Local energies for Rydberg atoms with blockade on an open chain of four sites

The bonds ⟨ij⟩ are 1–2, 2–3, 3–4. Each atom is 0 or 1 (excited, at energy δ), and bonded atoms are never both excited. Each allowed flip has amplitude −g. Enclose the lowest eigenvalue E₀ for
  (a) g = 1; δ = −2
  (b) g = 1; δ = −6
  (c) g = 1; δ = −4

Bounds are rounded outwards (lower ones down, upper ones up). Percentages come from the rounded numbers as printed.

(a) No off-diagonal element is positive, so by Perron–Frobenius some ground state is nonnegative and has every symmetry. Up to the site permutation (1 4)(2 3), the amplitudes (with their weights) are ψ₁ on 0000 (1), ψ₂ on 1000 (2), ψ₃ on 0100 (2), ψ₄ on 1010 (2), ψ₅ on 1001 (1). The weight w counts the configurations that share an amplitude. H is symmetric for the squared norm Σ wψ², and ⟨H⟩ = Σ wψ(Hψ)/Σ wψ². On the amplitudes, H acts as
  (Hψ)₁ = −2ψ₂ − 2ψ₃
  (Hψ)₂ = −ψ₁ − 2ψ₂ − ψ₄ − ψ₅
  (Hψ)₃ = −ψ₁ − 2ψ₃ − ψ₄
  (Hψ)₄ = −ψ₂ − ψ₃ − 4ψ₄
  (Hψ)₅ = −2ψ₂ − 4ψ₅
The row sums are −4, −5, −4, −6, −6, so E₀ ≥ −6 (Gershgorin).

For any positive ψ, the lowest level is a weighted average of the entry-by-entry ratios Hψ/ψ, as the overlap of ψ with that nonnegative ground state shows. So the least ratio is a lower bound (Barta), while ⟨H⟩ is an upper bound. ψ = (2, 3, 2, 4, 4) gives Hψ = (−10, −16, −10, −21, −22), with ratios of about −5, −5.33, −5, −5.25, −5.5. The least gives E₀ ≥ −11/2 = −5.5, and ⟨H⟩ = (−20 − 96 − 40 − 168 − 88)/(4 + 18 + 8 + 32 + 16) = −206/39 ≤ −5.2820.

ψ = (6, 10, 6, 12, 15) gives Hψ = (−32, −53, −30, −64, −80), with ratios of about −5.33, −5.3, −5, −5.33, −5.33. The least gives E₀ ≥ −16/3 ≥ −5.3334, and ⟨H⟩ = (−192 − 1060 − 360 − 1536 − 1200)/(36 + 200 + 72 + 288 + 225) = −4348/821 ≤ −5.2959.

ψ = (33, 56, 30, 66, 86) gives Hψ = (−172, −297, −159, −350, −456), with ratios of about −5.21, −5.30, −5.3, −5.30, −5.30. The least gives E₀ ≥ −297/56 ≥ −5.3036, and ⟨H⟩ = (−5676 − 33264 − 9540 − 46200 − 39216)/(1089 + 6272 + 1800 + 8712 + 7396) ≤ −5.2988.

Hence −5.3036 ≤ E₀ ≤ −5.2988, a gap of 0.37% of the trial energy's depth below the best unsymmetrized configuration (at −4). Numerically (uncertified) E₀ ≈ −5.29890, so the lower bound has 98% of the slack.

(b) Now
  (Hψ)₁ = −2ψ₂ − 2ψ₃
  (Hψ)₂ = −ψ₁ − 6ψ₂ − ψ₄ − ψ₅
  (Hψ)₃ = −ψ₁ − 6ψ₃ − ψ₄
  (Hψ)₄ = −ψ₂ − ψ₃ − 12ψ₄
  (Hψ)₅ = −2ψ₂ − 12ψ₅
The row sums are −4, −9, −8, −14, −14, so E₀ ≥ −14.

ψ = (1, 2, 1, 5, 6) gives Hψ = (−6, −24, −12, −63, −76), with ratios of about −6, −12, −12, −12.6, −12.67. The least gives E₀ ≥ −38/3 ≥ −12.6667, and ⟨H⟩ = (−6 − 96 − 24 − 630 − 456)/(1 + 8 + 2 + 50 + 36) = −1212/97 ≤ −12.4948.

ψ = (1, 4, 2, 11, 14) gives Hψ = (−12, −50, −24, −138, −176), with ratios of about −12, −12.5, −12, −12.55, −12.57. The least gives E₀ ≥ −88/7 ≥ −12.5715, and ⟨H⟩ = (−12 − 400 − 96 − 3036 − 2464)/(1 + 32 + 8 + 242 + 196) = −6008/479 ≤ −12.5427.

ψ = (5, 20, 9, 53, 73) gives Hψ = (−58, −251, −112, −665, −916), with ratios of about −11.6, −12.55, −12.44, −12.55, −12.55. The least gives E₀ ≥ −12.55, and ⟨H⟩ = (−290 − 10040 − 2016 − 70490 − 66868)/(25 + 800 + 162 + 5618 + 5329) ≤ −12.5443.

Hence −12.55 ≤ E₀ ≤ −12.5443, a gap of 1.0% of the trial energy's depth below the best unsymmetrized configuration (at −12). Numerically E₀ ≈ −12.54453, so the lower bound has 96% of the slack.

(c) Now
  (Hψ)₁ = −2ψ₂ − 2ψ₃
  (Hψ)₂ = −ψ₁ − 4ψ₂ − ψ₄ − ψ₅
  (Hψ)₃ = −ψ₁ − 4ψ₃ − ψ₄
  (Hψ)₄ = −ψ₂ − ψ₃ − 8ψ₄
  (Hψ)₅ = −2ψ₂ − 8ψ₅
The row sums are −4, −7, −6, −10, −10, so E₀ ≥ −10.

ψ = (1, 1, 1, 2, 2) gives Hψ = (−4, −9, −7, −18, −18), with ratios −4, −9, −7, −9, −9. The least gives E₀ ≥ −9, and ⟨H⟩ = (−4 − 18 − 14 − 72 − 36)/(1 + 2 + 2 + 8 + 4) = −144/17 ≤ −8.4705.

ψ = (3, 8, 4, 15, 20) gives Hψ = (−24, −70, −34, −132, −176), with ratios −8, −8.75, −8.5, −8.8, −8.8. The least gives E₀ ≥ −44/5 = −8.8, and ⟨H⟩ = (−72 − 1120 − 272 − 3960 − 3520)/(9 + 128 + 32 + 450 + 400) = −8944/1019 ≤ −8.7772.

ψ = (11, 32, 15, 60, 82) gives Hψ = (−94, −281, −131, −527, −720), with ratios of about −8.55, −8.78, −8.73, −8.78, −8.78. The least gives E₀ ≥ −527/60 ≥ −8.7834, and ⟨H⟩ = (−1034 − 17984 − 3930 − 63240 − 59040)/(121 + 2048 + 450 + 7200 + 6724) ≤ −8.7788.

Hence −8.7834 ≤ E₀ ≤ −8.7788, a gap of 0.59% of the trial energy's depth below the best unsymmetrized configuration (at −8). Numerically E₀ ≈ −8.77889, so the lower bound has 98% of the slack.